Which of P, Q, G, T1 and T2 are needed: 8 electrons in 6 orbitals of the molecule O=C=CC=S

The molecule C₃H₂OS (SMILES O=C=CC=S, with its heavy atoms numbered from the left). Bond lengths in Å: O–C2 1.15; C2–C3 1.31. We keep 8 electrons in 6 localized RHF/6-31G orbitals, and freeze the other 36. Filled in the mean field: 1 = σ(O–C2), 2 = sp(O), 3 = p(O), 4 = π(C2–C3). Empty: 5 = π*(O–C2–C3), 6 = σ*(O–C2).

H = Σ h_pq E_pq + ½ Σ (pq|rs)(E_pq E_rs − δ_qr E_ps), where E_pq = a_p†a_q + b_p†b_q, and a and b annihilate up and down electrons. Our bounds are for this finite model, defined by these rounded integrals, with h_pq = h_qp, (pq|rs) = (qp|rs) = (rs|pq) and all others zero. Repulsion integrals under 10 were replaced by their mean field. All energies are in millihartree.
h11 = −5411, h22 = −4643, h33 = −4350, h44 = −2544, h55 = −2937, h66 = −3519, h12 = −267, h16 = −539, h26 = −97, h34 = −214, h35 = −502, h45 = 481
(11|11) = 917, (11|22) = 579, (11|33) = 665, (11|44) = 321, (11|55) = 495, (11|66) = 788, (22|22) = 891, (22|33) = 676, (22|44) = 221, (22|55) = 372, (22|66) = 568, (33|33) = 685, (33|44) = 266, (33|55) = 419, (33|66) = 610, (44|44) = 450, (44|55) = 418, (44|66) = 330, (55|55) = 491, (55|66) = 492, (66|66) = 731
(12|12) = 17, (13|13) = 80, (15|15) = 24, (16|16) = 175, (23|23) = 91, (25|25) = 27, (26|26) = 38, (34|34) = 15, (35|35) = 93, (36|36) = 34, (45|45) = 105, (46|46) = 11, (56|56) = 40
(11|12) = −12, (11|16) = 98, (11|26) = 62, (11|34) = 48, (11|35) = 71, (11|45) = −121, (22|12) = 24, (22|16) = 147, (22|26) = −61, (22|35) = 176, (22|45) = −68, (33|12) = 29, (33|16) = 132, (33|26) = 12, (33|34) = 20, (33|35) = 141, (33|45) = −81, (44|12) = −15, (44|16) = −46, (44|26) = 31, (44|35) = −61, (44|45) = 35, (55|12) = −15, (55|16) = −32, (55|26) = 42, (55|34) = 27, (55|35) = −26, (55|45) = −48, (66|12) = −13, (66|16) = 70, (66|26) = 47, (66|34) = 43, (66|35) = 58, (66|45) = −115
(12|16) = 32, (12|35) = 25, (13|14) = 15, (13|23) = 49, (13|25) = 31, (13|36) = 26, (13|46) = −15, (13|56) = 43, (14|15) = −12, (14|56) = 16, (15|23) = 15, (15|36) = 22, (15|46) = 12, (15|56) = −17, (16|26) = −23, (16|34) = −18, (16|35) = 95, (16|45) = 21, (23|25) = 46, (23|36) = 21, (23|56) = 15, (25|56) = 17, (26|35) = −20, (26|45) = −15, (34|35) = −11, (34|45) = −36, (46|56) = −18

We want the energy E of the lowest singlet to within 0.3. In which order should the standard conditions be added, and which make others redundant? The variational 2-RDM (two-electron reduced density matrix) lower bound, or bootstrap, is a semidefinite program. Its unknowns are the one- and two-body moments (expectation values), and it minimizes ⟨H⟩ under conditions that the true state meets. The moments that it finds, the minimizer, need not be those of any state. They can be taken real, and averaged over spin rotations and the changes of orbitals' signs that leave H unchanged. They obey the sum rules ⟨N⟩ = 8, ⟨E_pq N⟩ = 8⟨E_pq⟩ and ⟨S²⟩ = 0, with ⟨b_p†a_q S₊⟩ = 0 since S₊ = Σ a_p†b_p annihilates a singlet. The usual conditions are ⟨O†O⟩ ≥ 0 for every O that removes two electrons (the P condition), adds two (Q) or moves one (G), and each splits into a singlet and a triplet block by the spin of O. We start with Q alone. We leave aside doublet T2, which is by far the largest block. At each step we try several further conditions, and keep the cheapest that meets the target, or else the cheapest that gains at least two thirds as much as the best.

For orbital 1, say, α1 = a1†a1, β1 = b1†b1, α1′ = 1 − α1, n1 = E11, m1 = 2 − n1, S1 is its spin, and z1, s1 and d1 project on zero, single and double occupation. A configuration lists the number of electrons in each orbital. The upper bound comes from a trial state, here the lowest singlet eigenvector, at −20490.331. Its main configurations, with their weights rounded down, are 222200 97.1%, 222020 1.2%, 121211 0.47%, 220220 0.43%, 022202 0.24%, 221210 0.13%. Numbers are computed in floating point unless they are called proved. Proved bounds are rounded outwards. Unproved energies and gains can be off by 1 in their last digit, as we round them so that they add up. Working uses the printed numbers, an expectation value given without working uses the unrounded moments, and a 0 may be a small number rounded.

Step 1. Q alone gives −20752.059, which leaves a gap of 261.728. We show a few of the moments, rounded, in units of 10⁻³. We mostly pick ones that differ a lot from the trial state's, or that a test below depends on.
moment | meaning | trial state | minimizer
d5 | π*(O–C2–C3) doubly occupied | 18 | −852
d6 | σ*(O–C2) doubly occupied | 3 | −958
n5n6 | electrons in π*(O–C2–C3) times electrons in σ*(O–C2) | 7 | 1878
S4·S6 | spin correlation of π(C2–C3) and σ*(O–C2) | 0 | −73
S5·S6 | spin correlation of π*(O–C2–C3) and σ*(O–C2) | −2 | −1374
E54 | an electron from π(C2–C3) to π*(O–C2–C3) | −22 | −419
E61E53 | electrons from σ(O–C2) to σ*(O–C2) and from p(O) to π*(O–C2–C3) | −130 | −541
Against the trial state, the minimizer changes the terms of H that move no electrons by −73.38. Among the others, it saves most on moving two electrons from σ(O–C2) and p(O) to π*(O–C2–C3) and σ*(O–C2) (−79.29), then an electron from π(C2–C3) to π*(O–C2–C3) (−70.54), then an electron from p(O) to π*(O–C2–C3) (−41.56).

To find the numbered tests, we scan thousands of simple inequalities at the minimizer, and pick a few that it breaks, favouring short ones with a large estimated gain.

(1) This tests a diagonal element of P on σ*(O–C2), with u = a6b6.
⟨u†u⟩ = ⟨α6β6⟩ = ⟨d6⟩ = −958, which is impossible. The trial state gives 3.3.

Erdahl's T1 condition is ⟨O†O + OO†⟩ ≥ 0 for any sum O of products of three annihilators. The three-body terms cancel. T2 is like T1, but for products of a creator followed by two annihilators. Doublet or quartet limits O to that spin.
A condition's cost is its number of Lagrange multipliers: one for an equation or inequality, and r(r + 1)/2 for each spin block with r rows, which makes 2034 for P, Q and G. Its least eigenvalue is that of its matrix at the current minimizer, in the moments' units, with a row for each distinct product of operators. Its gain is the rise in the bound when we add it and solve again.
condition | cost | least eigenvalue | gain
singlet P | 231 | −979 | 194.479
triplet P | 120 | 0.02 | 0.000
singlet G | 666 | −1978 | 258.068
triplet G | 666 | −989 | 197.208
doublet T1 | 2485 | −989 | 248.218
quartet T1 | 210 | 0 | 0.000
quartet T2 | 4095 | −989 | 249.578
We keep singlet P, and the gap falls to 67.249.

Step 2.
moment | meaning | trial state | minimizer
m3 | holes in p(O) | 17 | 60
z1 | σ(O–C2) empty | 3 | 17
m3n6 | holes in p(O) times electrons in σ*(O–C2) | 7 | 90
n5n6 | electrons in π*(O–C2–C3) times electrons in σ*(O–C2) | 7 | 99
E61E53 | electrons from σ(O–C2) to σ*(O–C2) and from p(O) to π*(O–C2–C3) | −130 | −552
With K = n5 + n6 electrons excited, ⟨K(K − 1)⟩/⟨K⟩ would be 1 for double excitations alone. It is 0.99 in the trial state and 2.40 in the minimizer, whose excitations come in larger bunches.

(2) This tests the amplitude for moving two electrons from σ(O–C2) and p(O) to π*(O–C2–C3) and σ*(O–C2) with the T2 operators u = b1†a1b6, v = a5†a1a3 and w = b5†a1b3, writing (u,v) for ⟨u†v + vu†⟩.
(u,u) = ⟨α1β1′β6 + α1′β1β6′⟩ = ⟨½ m1 − z1 − ⅔ S1·S6⟩ = ½(40) − 17 − ⅔(0) = 3
(v,v) = ⟨α1α3α5′ + α1′α3′α5⟩ = ⟨1 − ½ m1 − ½ m3 − ½ n5 + ¼ m1m3 + ¼ m1n5 + ¼ m3n5 + ⅓ S1·S3 − ⅓ S1·S5 − ⅓ S3·S5⟩ = 1000 − ½(40) − ½(60) − ½(80) + ¼(80) + ¼(80) + ¼(102) + ⅓(−1) − ⅓(0) − ⅓(−13) = 979.5
(w,w) = ⟨α1β3β5′ + α1′β3′β5⟩ = ⟨1 − ½ m1 − ½ m3 − ½ n5 + ¼ m1m3 + ¼ m1n5 + ¼ m3n5 − ⅓ S1·S3 + ⅓ S1·S5 − ⅓ S3·S5⟩ = 1000 − ½(40) − ½(60) − ½(80) + ¼(80) + ¼(80) + ¼(102) − ⅓(−1) + ⅓(0) − ⅓(−13) ≈ 980
(u,v) = ⟨a5†b6†b1a3⟩ = ⟨⅙ E51E63 + ⅓ E61E53⟩ = ⅙(271) + ⅓(−552) ≈ −139
(u,w) = ⟨−b5†b6†b3b1⟩ = ⟨−⅙ E51E63 + ⅙ E61E53⟩ = −⅙(271) + ⅙(−552) ≈ −137
(v,w) = ⟨a3†b5†b3a5⟩ = ⟨−⅔ S3·S5⟩ = −⅔(−13) ≈ 8.7
For O = 11u + v + w, (O,O) = 121(3) + 979.5 + 980 + 22(−139) + 22(−137) + 2(8.7) ≈ −3732, which is impossible. The trial state gives 1135.

(3) This tests the amplitude for moving two electrons from σ(O–C2) and p(O) to π*(O–C2–C3) and σ*(O–C2) with the T1 operators u = a1a3b6, v = b1a3a6 and w = a5a6b6.
(u,u) = ⟨α1α3β6 + α1′α3′β6′⟩ = ⟨½ n6 + ¼ m1m3 − ¼ m1n6 − ¼ m3n6 + ⅓ S1·S3 − ⅓ S1·S6 − ⅓ S3·S6⟩ = ½(48) + ¼(80) − ¼(80) − ¼(90) + ⅓(−1) − ⅓(0) − ⅓(0) ≈ 1.2
(v,v) = ⟨β1α3α6 + β1′α3′α6′⟩ = ⟨½ n6 + ¼ m1m3 − ¼ m1n6 − ¼ m3n6 − ⅓ S1·S3 − ⅓ S1·S6 + ⅓ S3·S6⟩ = ½(48) + ¼(80) − ¼(80) − ¼(90) − ⅓(−1) − ⅓(0) + ⅓(0) ≈ 1.8
(w,w) = ⟨α5α6β6 + α5′α6′β6′⟩ = ⟨1 − ½ n5 − n6 + d6 + ½ n5n6⟩ = 1000 − ½(80) − 48 + 25 + ½(99) = 986.5
(u,v) = ⟨−a1†b6†b1a6⟩ = ⟨⅔ S1·S6⟩ = ⅔(0) = 0
(u,w) = ⟨a5†a6†a3a1⟩ = ⟨⅙ E51E63 − ⅙ E61E53⟩ = ⅙(271) − ⅙(−552) ≈ 137
(v,w) = ⟨a5†b6†b1a3⟩ = ⟨⅙ E51E63 + ⅓ E61E53⟩ = ⅙(271) + ⅓(−552) ≈ −139
For O = 5u − 5v − w, (O,O) = 25(1.2) + 25(1.8) + 986.5 − 50(0) − 10(137) + 10(−139) = −1698.5, which is impossible. The trial state gives 590.

condition | cost | least eigenvalue | gain
triplet P | 120 | 0.36 | 0.000
singlet G | 666 | −154 | 64.498
triplet G | 666 | −9.7 | 2.729
doublet T1 | 2485 | −63 | 53.760
quartet T1 | 210 | 0 | 0.000
quartet T2 | 4095 | −65 | 55.556
The last addition has cut the gain of triplet G from 197.208 to 2.729. We keep singlet G, and the gap falls to 2.751.

Step 3. The unit is now 10⁻⁴.
moment | meaning | trial state | minimizer
z1 | σ(O–C2) empty | 26 | 36
m4n6 | holes in π(C2–C3) times electrons in σ*(O–C2) | 8 | 64
n5n6 | electrons in π*(O–C2–C3) times electrons in σ*(O–C2) | 68 | 143
E61² | a pair from σ(O–C2) to σ*(O–C2) | −996 | −1180
E51E65 | electrons from σ(O–C2) to π*(O–C2–C3) and from π*(O–C2–C3) to σ*(O–C2) | −15 | 15
⟨K(K − 1)⟩/⟨K⟩ is 1.29, against 0.99 in the trial state.

(4) The spin of σ(O–C2) can't pair fully with p(O) and σ*(O–C2) at once. They have spin j ≤ 1, and its product with a spin ½ is at least −(j + 1)/2. So S1·(S3 + S6) ≥ −s1.
⟨s1 + S1·S3 + S1·S6⟩ = 44 + (−21) + (−28) = −5, which is impossible. The trial state gives 8.2.

(5) This tests the amplitude for moving an electron from σ(O–C2) to σ*(O–C2) with the T2 operators u = b1†a1a6, v = b5†a5a6 and w = b5†a1a5.
(u,u) = ⟨α1β1′α6 + α1′β1α6′⟩ = ⟨½ m1 − z1 + ⅔ S1·S6⟩ = ½(116) − 36 + ⅔(−28) ≈ 3.3
(v,v) = ⟨α5β5′α6 + α5′β5α6′⟩ = ⟨½ n5 − d5 + ⅔ S5·S6⟩ = ½(447) − 190 + ⅔(−25) ≈ 16.8
(w,w) = ⟨α1α5β5′ + α1′α5′β5⟩ = ⟨½ n5 − d5 + ⅔ S1·S5⟩ = ½(447) − 190 + ⅔(19) ≈ 46
(u,v) = ⟨−a1†b5†b1a5⟩ = ⟨⅔ S1·S5⟩ = ⅔(19) ≈ 12.7
(u,w) = ⟨−a6†b5†b1a5⟩ = ⟨−⅙ E61n5 − ⅓ E51E65⟩ = −⅙(50) − ⅓(15) ≈ −13.3
(v,w) = ⟨−a6†a1α5 + a6†a1β5⟩ = ⟨⅙ E61n5 + ⅓ E51E65⟩ = ⅙(50) + ⅓(15) ≈ 13.3
For O = 3u − 2v + w, (O,O) = 9(3.3) + 4(16.8) + 46 − 12(12.7) + 6(−13.3) − 4(13.3) = −142.5, which is impossible. The trial state gives 83.

condition | cost | least eigenvalue | gain
triplet P | 120 | 5.5 | 0.000
triplet G | 666 | −29 | 1.350
doublet T1 | 2485 | −29 | 1.871
quartet T1 | 210 | 0.54 | 0.000
quartet T2 | 4095 | −33 | 2.492
We keep quartet T2, and the gap falls to 0.259.

That meets the target. Have later blocks made earlier ones redundant? We try without each, as long as one of P, Q and G stays whole to keep the moments bounded.
without | cost saved | gap
singlet P | 231 | 0.364
singlet G | 666 | 11.693
quartet T2 | 4095 | 2.751
The target needs each of these.

T2′ extends T2 by letting each of its two squares add its own single annihilators, on any of the same orbitals, to O.
We are left with singlet Q, triplet Q, singlet P, singlet G and quartet T2, which cost 5343 and leave 0.259. For comparison, P, Q and G leave 1.401, and all nine blocks leave 0.239. Adding all of T2′ to those, at a cost of 30201, would leave 0.035.

For the conditions that we kept, the Lagrange multipliers write H as a constant plus terms with nonnegative expectation values (a sum-of-squares certificate, too long to print). Rounding them and the trial state, checking in exact arithmetic and rounding the result outwards proves −20490.591 ≤ E ≤ −20490.331.
Evaluating the certificate in the trial state shows where the remaining gap is, rounded so as to add up: 0.012 in singlet Q, 0.010 in singlet P, 0.156 in singlet G and 0.081 in quartet T2. The other condition has under 0.001.